Completing the square for Li₂H₄⁹⁺ as a piece of the simple cubic lattice

Nuclei 1–6, of charges 3, 1, 1, 1, 1, 3, are fixed at (0,0,0), (0,0,1), (0,1,1), (1,0,1), (1,1,1) and (1,1,2), in units of 0.6. An electron in ℝ³, at distances r₁, …, r₆ from them, has H = −½Δ − 3/r₁ − 1/r₂ − 1/r₃ − 1/r₄ − 1/r₅ − 3/r₆ in atomic units. We bound its ground energy E from below by an inequality that holds point by point.

Bounds are rounded outwards (lower ones down, upper ones up). Gaps, and the percentages of them closed, come from the printed numbers.

For any real vector field F, ‖∇ψ + Fψ‖² ≥ 0 shows that E is at least the infimum of W = V + ½div F − ½|F|², V being H's potential. With unit vectors uᵢ pointing away from the nuclei, div uᵢ = 2/rᵢ. So F = 3u₁ + u₂ + u₃ + u₄ + u₅ + 3u₆ cancels V exactly, but reaches |F| = 10 far away and proves only E ≥ −50.

The point group C₂h makes the sites within {1,6}, {2,5} and {3,4} equivalent. The distances are
site | to 1 | to 2 | to 3 | to 4 | to 5 | to 6
1 | 0 | 0.6 | 0.849 | 0.849 | 1.04 | 1.47
2 | 0.6 | 0 | 0.6 | 0.6 | 0.849 | 1.04
3 | 0.849 | 0.6 | 0 | 0.849 | 0.6 | 0.849

Keep those cusps but let F = Σ fᵢuᵢ weaken with tᵢ = rᵢ/(rᵢ + 0.6). Then V + ½div F = Σ [(fᵢ − Zᵢ)/rᵢ + ½uᵢ·∇fᵢ], Zᵢ being the charges. Tuning the coefficients, and then searching among round ones nearby, gives
f₁ = 3 − 3t₁ − 4.5t₁² + 2t₁t₂ + 2t₁(t₃+t₄) + t₁t₅,
f₂ = 1 − 2t₂ − 3t₂² + 2.5t₂t₁ − 0.5t₂(t₃+t₄) + 0.5t₂t₅ + 2t₂t₆,
f₃ = 1 − 2t₃ − 3t₃² + t₃(t₁+t₆) + 0.5t₃(t₂+t₅) + 0.5t₃t₄,
and the others by symmetry. Far away every t is 1, so Σ fᵢ = 2×2.5 + 2×0 + 2×(−0.5) = 4 and W = −8. At some nearer points, in floating point, with W from the two rounded columns before it:
point | all tᵢ | all fᵢ | V + ½div F | ½F² | W
centroid | 0.55 0.41 0.41 0.41 0.41 0.55 | 1.58 0.60 0.37 0.37 0.60 1.58 | −13.294 | 0.000 | −13.294
midway 1–2 | 0.33 0.33 0.53 0.53 0.60 0.67 | 2.63 0.65 0.03 0.03 −0.09 1.39 | −11.746 | 0.879 | −12.625
midway 2–3 | 0.53 0.33 0.33 0.53 0.53 0.60 | 1.70 0.78 0.61 0.02 0.32 1.45 | −11.946 | 1.009 | −12.955
midway 1–3 | 0.41 0.41 0.41 0.55 0.55 0.65 | 2.36 0.54 0.41 −0.04 0.19 1.38 | −11.706 | 1.216 | −12.922
midway 1–5 | 0.46 0.46 0.46 0.46 0.46 0.62 | 2.15 0.44 0.25 0.25 0.47 1.40 | −12.130 | 0.991 | −13.121
At a nucleus W stays finite, but can depend on the direction of approach: −11.43 ± 1.61 at 1, −11.82 ± 0.46 at 2 and −11.55 ± 0.89 at 3. The lowest value that a search finds is −13.322, at the distances 0.94, 0.73, 0.17, 1.0, 0.73, 0.94 from the nuclei. Points prove nothing between them, so interval arithmetic covers space, up to symmetry, with about 80000 boxes, and proves W ≥ −13.33 in all of them and beyond. Hence E ≥ −13.33.

W is concave in the coefficients, so tuning them is a convex problem. The proved floors below come from unrounded coefficients, tuned with a penalty on their size and a margin far away to spare boxes; the last column is the optimum without those, on sample points and uncertified. If ten million boxes give no proof, the penalty is raised, and the table counts only the last try. Gaps are measured from the top of −12.906 ≤ E ≤ −12.880, which 13 Sturmian shells give in 1.6 s.
terms in fᵢ | coefficients | E ≥ | gap/(−E) | boxes | time | optimum
tᵢ | 3 | −18.5 | 44% | 4000 | 0.2 s | −18.4
up to tᵢ² | 6 | −16.3 | 27% | 10000 | 0.3 s | −16.1
up to tᵢ⁴ | 12 | −14.6 | 13% | 90000 | 0.8 s | −14.5
up to tᵢ², tᵢtⱼ | 17 | −13.16 | 2.2% | 3000000 | 21 s | −13.14
up to tᵢ³, tᵢtⱼ | 20 | −13 | 0.93% | 9000000 | 76 s | −12.99
up to tᵢ⁴, tᵢtⱼ, tᵢ²tⱼ, tᵢtⱼ² | 45 | −12.979 | 0.77% | 7000000 | 54 s | −12.939

From the optimum −16.1, two more powers of tᵢ close 50% of the gap, and the products tᵢtⱼ instead close 92%. Leaving out one product and its symmetric partners lowers the optimum −13.14 to −13.21 for t₁t₂ (0.6 apart) and −13.20 for t₁t₅ (1.04 apart), but widens the fourth row's optimal gap by under a fifth for t₁t₃ (0.849 apart), t₁t₆ (1.47 apart), t₂t₃ (0.6 apart), t₂t₅ (0.849 apart) or t₃t₄ (0.849 apart).